A sum of squares for a p-wave superconductor on an infinite decorated chain of three sites per cell

The c are fermion operators, and n = c†c. The number of particles is free. H is the sum of h over all shifts of the site numbers by multiples of 3. Enclose the ground-state energy per cell, e₀, for
  (a) h = −2n₃ + (c₃c₁ + c₃c₂ + c₆c₃ − 3c†₁c₃ − 3c†₂c₃ − 3c†₃c₆ + h.c.)
  (b) h = −2n₁ − 2n₂ + (c₃c₁ + 2c₃c₂ + c₆c₃ − c†₁c₃ − c†₂c₃ − c†₃c₆ + h.c.)

Bounds are rounded outwards (lower ones down, upper ones up). Percentages come from the rounded numbers as printed.

(a) The aim is to write the energy as a constant plus squares A†A, whose means cannot be negative. H is unchanged by complex conjugation and shifts. Average the ground state over the group that these generate, and write ≃ between operators that then have equal means. Then h ≃ −2n₃ + 2c₃c₁ + 2c₃c₂ + 2c₆c₃ − 6c†₁c₃ − 6c†₂c₃ − 6c†₃c₆. Take
  A₁ = 3c₃ + 3c₄ + 3c₅ − 4c₆ + c†₃ + c†₄ + c†₅ + 2c†₆
    A₁†A₁ = 7 + 8n₃ + 8n₄ + 8n₅ + 12n₆ + (10c₆c₃ + 10c₆c₄ + 10c₆c₅ + 8c†₃c₄ + 8c†₃c₅ − 14c†₃c₆ + 8c†₄c₅ − 14c†₄c₆ − 14c†₅c₆ + h.c.) ≃ 7 + 8n₁ + 8n₂ + 20n₃ + 20c₃c₁ + 20c₃c₂ + 20c₆c₃ + 16c†₁c₂ − 28c†₁c₃ − 28c†₂c₃ + 16c†₃c₄ + 16c†₃c₅ − 28c†₃c₆
  A₂ = c†₃ + c†₄ + c†₅ + 2c†₆
    A₂†A₂ = 7 − n₃ − n₄ − n₅ − 4n₆ − (c†₃c₄ + c†₃c₅ + 2c†₃c₆ + c†₄c₅ + 2c†₄c₆ + 2c†₅c₆ + h.c.) ≃ 7 − n₁ − n₂ − 5n₃ − 2c†₁c₂ − 4c†₁c₃ − 4c†₂c₃ − 2c†₃c₄ − 2c†₃c₅ − 4c†₃c₆
Let W = A₁†A₁ + 8A₂†A₂, and compare it with the energy term by term:
operator | coefficient in W | in 10h
c†₁c₃ | −28 + 8·(−4) = −60 | −60
c†₂c₃ | −28 + 8·(−4) = −60 | −60
c†₃c₆ | −28 + 8·(−4) = −60 | −60
c₃c₁ | 20 | 20
c₃c₂ | 20 | 20
c₆c₃ | 20 | 20
n₃ | 20 + 8·(−5) = −20 | −20
c†₃c₄ | 16 + 8·(−2) = 0 | 0
c†₃c₅ | 16 + 8·(−2) = 0 | 0
n₁ | 8 + 8·(−1) = 0 | 0
c†₁c₂ | 16 + 8·(−2) = 0 | 0
n₂ | 8 + 8·(−1) = 0 | 0
1 | 7 + 8·7 = 63 | 0
So 10h ≃ W − 63. As ⟨W⟩ ≥ 0, e₀ ≥ −63/10 = −6.3.

For an upper bound, take the state (unnormalized; a ket lists its sites' occupations, and its own creation operators stand in the order of those sites), repeated every three sites:
  4|100⟩ + 4|010⟩ + 7|001⟩ on sites 1, 2 and 3, with ⟨c†₁c₃⟩ = ⟨c†₂c₃⟩ = 28/81, ⟨c₃c₁⟩ = ⟨c₃c₂⟩ = 0, ⟨n₃⟩ = 49/81
The blocks are created one after another. Between two of them, hopping and pairing have mean 0, and densities are independent. This gives −12·(28/81) = −112/27 from the hopping, 0 from the pairing and −2·(49/81) = −98/81 from the site terms. So ⟨h⟩ = −434/81 ≤ −5.3580.

Hence −6.3 ≤ e₀ ≤ −5.3580, a gap of 23% of the energy that the trial state gains by hopping and pairing (4.148). A ring of 12 sites gives −5.866 (uncertified).

(b) Average as before. Then h ≃ −2n₁ − 2n₂ + 2c₃c₁ + 4c₃c₂ + 2c₆c₃ − 2c†₁c₃ − 2c†₂c₃ − 2c†₃c₆. Take
  A₁ = c₃ − 2c†₂
    A₁†A₁ = 4 − 4n₂ + n₃ + (2c₃c₂ + h.c.) ≃ 4 − 4n₂ + n₃ + 4c₃c₂
  A₂ = c₃ − 4c†₁ − c†₃
    A₂†A₂ = 17 − 16n₁ + (4c₃c₁ − 4c†₁c₃ + h.c.) ≃ 17 − 16n₁ + 8c₃c₁ − 8c†₁c₃
  A₃ = 4c₃ + 2c₄ + 4c₅ − 5c₆ + 4c†₃ + 2c†₄ + 4c†₅ + 7c†₆
    A₃†A₃ = 85 − 24n₆ + (48c₆c₃ + 24c₆c₄ + 48c₆c₅ − 48c†₃c₆ − 24c†₄c₆ − 48c†₅c₆ + h.c.) ≃ 85 − 24n₃ + 48c₃c₁ + 96c₃c₂ + 96c₆c₃ − 48c†₁c₃ − 96c†₂c₃ − 96c†₃c₆
Let W = 24A₁†A₁ + 6A₂†A₂ + A₃†A₃:
operator | in W | in 48h
c†₁c₃ | 6·(−8) − 48 = −96 | −96
c†₂c₃ | −96 | −96
c†₃c₆ | −96 | −96
c₃c₁ | 6·8 + 48 = 96 | 96
c₃c₂ | 24·4 + 96 = 192 | 192
c₆c₃ | 96 | 96
n₁ | 6·(−16) = −96 | −96
n₂ | 24·(−4) = −96 | −96
n₃ | 24 − 24 = 0 | 0
1 | 24·4 + 6·17 + 85 = 283 | 0
So 48h ≃ W − 283. Thus e₀ ≥ −283/48 ≥ −5.8959.

For an upper bound, take the state, repeated every three sites:
  4|100⟩ − 2|010⟩ − 7|111⟩ on sites 1, 2 and 3, with ⟨c†₁c₃⟩ = ⟨c†₂c₃⟩ = 0, ⟨c₃c₁⟩ = −14/69, ⟨c₃c₂⟩ = −28/69, ⟨n₁⟩ = 65/69, ⟨n₂⟩ = 53/69
This gives 0 from the hopping, 2·(−14/69) + 4·(−28/69) = −140/69 from the pairing and −2·(65/69) − 2·(53/69) = −236/69 from the site terms. So ⟨h⟩ = −376/69 ≤ −5.4492.

Hence −5.8959 ≤ e₀ ≤ −5.4492, a gap of 22% of the energy that the trial state gains by hopping and pairing (2.029). A ring of 12 sites gives −5.786.